Weighted cluster bounds for the Hubbard model with correlated hopping on a branched chain with five sites per cell at n = 9/10

Spin-½ electrons move on an infinite one-dimensional lattice with sites A, B, C, D and E in each cell. Each cell's bonds, with the far end's cell offset in brackets, are of four types:
  α: A–D
  β: B–C, C–E
  γ: C–D
  δ: B–E(1)
Coordination numbers are 1 for A, 2 for B, D and E, and 3 for C.

  H = Σ_bonds [−t T_ij + κ(X_ij + X_ji)] + Σ_sites U d_i,

with T_ij = Σ_σ (c†_iσ c_jσ + h.c.), n_i = n_i↑ + n_i↓, d_i = n_i↑ n_i↓ and X_ij = Σ_σ (c†_iσ c_jσ + h.c.) n_i,−σ. Here t = 1, κ = 0.6 and U = 10. There are n = 9/10 electrons per site, or 9/2 per cell, and e is the ground-state energy per site. How well do clusters of 2 to 7 sites bound e from below?

Bounds are rounded outwards (lower ones down, upper ones up), and levels are rounded down unless marked “about”. Unless stated otherwise, gaps and percentages come from the printed numbers.

Single bonds. Sharing each site's terms equally among its bonds writes H − μ Σ n_i, with μ = 2, as a sum of two-site operators h.
  α, 1 per cell (1 = A, 2 = D): h = −T_12 + 0.6(X_12 + X_21) + 10 d_1 + 5 d_2 − 2 n_1 − n_2. With N = 0 to 4 electrons the lowest levels are 0, −1.5 − 0.5√5 ≥ −2.6181, −3.0878, 3 − 0.2√101 ≥ 0.9900 and 9.
  β, 2 per cell (1 = B, 2 = C): h = −T_12 + 0.6(X_12 + X_21) + 5 d_1 + (10/3) d_2 − n_1 − (2/3) n_2. The levels are 0, −5/6 − (1/6)√37 ≥ −1.8472, −1.8170, 5/3 − (1/15)√109 ≥ 0.9706 and 5.
  γ, 1 per cell (1 = C, 2 = D): h = −T_12 + 0.6(X_12 + X_21) + (10/3) d_1 + 5 d_2 − (2/3) n_1 − n_2. The levels are 0, −5/6 − (1/6)√37 ≥ −1.8472, −1.8170, 5/3 − (1/15)√109 ≥ 0.9706 and 5.
  δ, 1 per cell (1 = B, 2 = E): h = −T_12 + 0.6(X_12 + X_21) + 5(d_1 + d_2) − (n_1 + n_2). The levels are 0, −2, 0.5 − 0.1√689 ≥ −2.1249, 1.8 and 6.
A cell has ⟨Σ n_i⟩ = 4.5, so e ≥ [−3.0878 + 2 × (−1.8472) − 1.8472 − 2.1249 + 2 × 4.5]/5 ≥ −0.3509.

Upper bounds come from trial states. Uncorrelated sites, filled at random so as to minimize just the on-site terms, have energy 0. A Hartree–Fock state (local spins up to 0.49, a net spin of 0.39 per site) gives e ≤ −0.2142. Matrix-product states of bond dimension 16, 40 and 100 give e ≤ −0.2469, −0.2500 and −0.2505. A gap is the distance from a lower bound to −0.2505, relative to the energy 0.2505 gained over the uncorrelated sites.

Anderson's clusters. Averaging a ground state over the lattice's symmetries keeps its energy and gives equivalent terms equal means. The equivalent sites are B ~ E. So if a cluster operator h has the same total coefficient, for each type of term, as one cell of H − μ Σ n_i, then 5e − 4.5μ = ⟨h⟩, which is at least the lowest level λ of h over all sectors of particle number and Sᶻ. Each bound has its own best μ, and a cluster's means refer to a mixture of the lowest states of h with the right density. Several clusters (I, II, …) may share h, and then their λ add. In equal sharing, each of them counts once for every symmetric copy that it has per cell. The table gives the lower bound on e when each total is shared equally, and when the shares are optimized. Sites are named by position, so B1 is site B of cell 1.
row | sites | shape | bonds | largest sector | equal weights | optimized | gap | seconds
(a) | A0 C0 D0; B0 C0 E1; B0 C0 D0 | path; path; path | 1α 1γ; 1β 1δ; 1β 1γ | 9 | −0.3108 | −0.2751 | 9.8% | 0.4
(b) | A0 B0 C0 D0; B0 C0 E0 E1 | path; path | 1α 1β 1γ; 2β 1δ | 36 | −0.3028 | −0.2688 | 7.3% | 0.5
(c) | A0 B0 C0 D0 E1; A0 B0 C0 D0 E0 | path; tree | 1α 1β 1γ 1δ; 1α 2β 1γ | 100 | −0.2817 | −0.2650 | 5.8% | 1
(d) | A0 B0 C0 D0 E0 E1 | tree | 1α 2β 1γ 1δ | 400 | −0.2743 | −0.2621 | 4.6% | 0.8
(e) | B0 A1 B1 C1 D1 E1 E2 | tree | 1α 2β 1γ 2δ | 1225 | −0.2846 | −0.2609 | 4.2% | 2
With equal weights (e) loses to some smaller cluster. Optimized, (b) with 4 sites beats every equal-weight row.

Number the sites as listed, from 1. Row (e) has bonds α 25, β 34 46, γ 45, δ 16 37. In its certificate, at μ = 2.15, h is the sum over rows of the coefficient times the average of the operators.
operators | equal share | mean at equal shares (uncertified) | optimized coefficient, rounded
d_i on B and E, total 20:
  d_1, d_7 | 1/2 | 0.002 | 1.61
  d_3, d_6 | 1/2 | 0.01 | 18.39
X_ij on δ bonds, total 1.2:
  X_16, X_73 | 1/2 | 0.08 | 0.83
  X_37, X_61 | 1/2 | 0.10 | 0.37
n_i on B and E, total −4.3:
  n_1, n_7 | 1/2 | 0.96 | −1.01
  n_3, n_6 | 1/2 | 0.80 | −3.29
The terms that leave no choice add −T_25 − 2(T_34 + T_46)/2 − T_45 − (T_16 + T_37)/2 + 10 d_2 + 10 d_4 + 10 d_5 + 0.6 X_25 + 0.6 X_52 + 1.2(X_34 + X_64)/2 + 1.2(X_43 + X_46)/2 + 0.6 X_45 + 0.6 X_54 − 2.15 n_2 − 2.15 n_4 − 2.15 n_5.
With 0, 1, 2, … electrons the lowest levels are about 0.00, −3.91, −6.78, −8.68, −9.99, −10.64, −10.979, −10.981, −10.67, −10.34, −2.95, 4.64, 12.34, 20.32, 28.50. The proved minimum gives e ≥ [−10.9813 + 2.15 × 4.5]/5 ≥ −0.2613. A separate certificate, not shown, has less rounded coefficients, and its own minimum over all particle numbers gives −0.2609. Equal weights let ⟨n_1⟩ exceed ⟨n_3⟩ by 0.16, and the optimum brings both to about 0.88.

Reweighting (e) gains 0.0237, or 70% of its gap at equal weights. By the unrounded bounds of separate runs, reweighting only n_i gives 80% of that gain, only d_i gives 5% and only X_ij gives under 1%. Reweighting all but n_i gives 10%, all but d_i gives 85% and all but X_ij gives 96%.

The gap 0.0104 of (e) splits among the terms of H by the difference of their uncertified means:
term | coefficient per site | mean in the bound | in the best trial state | part of the gap
T_ij on α bonds | −0.2 | 0.34188 | 0.34699 | −0.0010
T_ij on β bonds | −0.4 | 0.47121 | 0.43779 | 0.0134
T_ij on γ bonds | −0.2 | 0.31323 | 0.32879 | −0.0031
T_ij on δ bonds | −0.2 | 0.49194 | 0.42829 | 0.0127
d_i on B and E | 4 | 0.00407 | 0.00350 | −0.0023
d_i on C | 2 | 0.00434 | 0.00402 | −0.0006
X_ij on α bonds with i on A | 0.12 | 0.14090 | 0.13833 | −0.0003
X_ij on α bonds with i on D | 0.12 | 0.14681 | 0.14483 | −0.0002
X_ij on β bonds with i on B and E | 0.24 | 0.08855 | 0.07910 | −0.0023
X_ij on β bonds with i on C | 0.24 | 0.08427 | 0.07825 | −0.0014
X_ij on γ bonds with i on D | 0.12 | 0.05497 | 0.05659 | 0.0002
X_ij on δ bonds | 0.24 | 0.12223 | 0.10256 | −0.0047
Three smaller terms, not listed, make up 0.000008.

Result: −0.2609 ≤ e ≤ −0.2505, a gap of 4.2%. The lower bound comes from the separate certificate for row (e). The best mean-field energy found, −0.2142, is too high by 0.0363 to 0.0467.